Replacing the long-range repulsion in a C₁₁H₁₁ radical with one square by a short-range lower bound

The molecule is C₁₁H₁₁, with the SMILES [CH2]C(=C)C1=C(C=C)C(C=C)=C1. Its 11 carbons, numbered in that order, have one π orbital each, and the 11 bonds are 1–2–3, 4–5–6–7, 8–9–10, 2–4, 4–11, 5–8 and 8–11. The Hamiltonian is H = −t Σ hᵢⱼ + U Σ nᵢ↑nᵢ↓ + Σ Vᵢⱼ(nᵢ − 1)(nⱼ − 1), where hᵢⱼ = Σσ (c†ᵢσ cⱼσ + h.c.) hops along a bond. Here t = 2.4 eV and U = 11.26 eV. The geometry is idealized as flat, with bonds of 1.4 Å, regular rings, radial bonds from the rings and 120° angles in the chains; 1–2–4–5, 4–5–6–7 and 5–8–9–10 are trans. The last sum has each pair of atoms once. At r Å apart, Vᵢⱼ is Ohno's form U/√(1 + (Ur/14.4)²) rounded to 0.01 eV, which at the shortest distances gives 7.59 eV at 1.40 Å, 6.11 eV at 1.98 Å and 5.25 eV at 2.425 Å.

E₀ is the lowest energy of this finite Pariser–Parr–Pople model with 11 π electrons. How much of the repulsion can a short-range model keep, while staying below it as an operator?

Bounds are rounded outwards (lower ones down, upper ones up), and the uniform repulsion W is rounded down. Errors come from the printed numbers.

Up to one-body terms the repulsion is ½Σᵢⱼ Vᵢⱼnᵢnⱼ, with Vᵢᵢ = U. Some of its rows are:
atom 1: 11.26, 7.59, 5.25, 5.25, 3.60, 2.93, 2.32, 3.24, 2.50, 2.28, 4.30
atom 2: 7.59, 11.26, 7.59, 7.59, 4.99, 3.98, 2.93, 3.98, 2.91, 2.50, 4.99
atom 3: 5.25, 7.59, 11.26, 5.25, 4.30, 4.06, 2.96, 3.24, 2.50, 2.13, 3.60
atom 4: 5.25, 7.59, 5.25, 11.26, 7.59, 4.99, 3.60, 6.11, 3.98, 3.24, 7.59
atom 5: 3.60, 4.99, 4.30, 7.59, 11.26, 7.59, 5.25, 7.59, 4.99, 3.60, 6.11
atom 6: 2.93, 3.98, 4.06, 4.99, 7.59, 11.26, 7.59, 4.99, 3.98, 2.93, 3.98

Put xᵢ = nᵢ − 1, so that Σxᵢ = 0; all eigenvalues below are on such neutral vectors. If V − W is positive semidefinite on them, dropping ½x·(V − W)x can only lower the energy. This is Onsager's argument, and it leaves the repulsion W and a one-body potential. The simpler model's ground state, tried in the full H, also gives an upper bound. A uniform on-site W can be as large as V's least eigenvalue, 1.630 eV, whose charge pattern is (0.11, −0.32, 0.09, 0.49, −0.50, 0.23, −0.07, 0.43, −0.19, 0.07, −0.33). With W = 1.63 eV, the dropped term's mean in H's numerical ground state is spread over V's eigenvectors as follows.

eigenvalue v | ⟨x²⟩ along it | ½(v − 1.63)⟨x²⟩
1.630 | 0.5709 | 0.000
2.217 | 0.5538 | 0.163
2.634 | 0.5710 | 0.287
3.567 | 0.4768 | 0.462
4.614 | 0.3689 | 0.550
4.703 | 0.3306 | 0.508
6.073 | 0.2422 | 0.538
10.183 | 0.1425 | 0.609
12.899 | 0.0693 | 0.390
17.473 | 0.0508 | 0.402

A small semidefinite program then chooses, for each of three ranges, a W that is positive semidefinite on neutral vectors and makes that mean nearly least, and V − W ⪰ 0 is checked exactly after rounding. The longest-ranged W is not shown. The table has each entry where some W isn't 0.

atom or pair | V | W on-site | W up to one bond
1 | 11.26 | 5.40 | 5.31
2 | 11.26 | 0.43 | 4.02
3 | 11.26 | 5.73 | 5.39
4 | 11.26 | 1.77 | 3.73
5 | 11.26 | 1.09 | 2.90
6 | 11.26 | 1.77 | 5.74
7 | 11.26 | 4.43 | 6.72
8 | 11.26 | 0.97 | 3.77
9 | 11.26 | 2.05 | 5.14
10 | 11.26 | 4.24 | 6.36
11 | 11.26 | 1.84 | 4.50
1–2 | 7.59 | 0 | 1.28
2–3 | 7.59 | 0 | 1.41
2–4 | 7.59 | 0 | 1.18
4–5 | 7.59 | 0 | 0.67
4–11 | 7.59 | 0 | 1.10
5–6 | 7.59 | 0 | 1.32
5–8 | 7.59 | 0 | 0.84
6–7 | 7.59 | 0 | 2.94
8–9 | 7.59 | 0 | 1.51
8–11 | 7.59 | 0 | 0.97
9–10 | 7.59 | 0 | 2.24

Each interacting model's energy is certified by Barta's inequality in Lieb's cone of spin-reflection-positive states, in about 1.6 s. The best determinant found gives −20.403 eV, which is 1.095 eV above the last row's upper bound. Errors are measured from that bound, as shares of this correlation energy.

W | largest eigenvalue of V − W | dropped term's mean in H's state | Σ⟨nᵢ↑nᵢ↓⟩ in the simpler model | E₀ ≥ | E₀ ≤ | lower bound's error
none (Hartree) | 17.47 | 6.662 | degenerate | −29.961 | – | 773%
uniform on-site | 15.84 | 3.909 | 2.15 | −26.217 | −20.418 | 431%
on-site | 14.63 | 2.610 | 1.97 | −24.686 | −20.727 | 291%
up to one bond | 10.16 | 1.066 | 1.80 | −22.674 | −21.366 | 107%
up to two bonds | 4.65 | 0.656 | 1.76 | −22.193 | −21.456 | 63%
all of V | 0.00 | 0.000 | 1.69 | −21.499 | −21.498 | –

Cutting V off in the fluctuations x, while keeping the one-body potential, isn't safe. Taking U alone or U and the bonds' Vᵢⱼ as W leaves least eigenvalues of −9.63 and −10.60 eV in V − W, and gives energies of about −12.782 and −30.986 eV, the first of which is above E₀.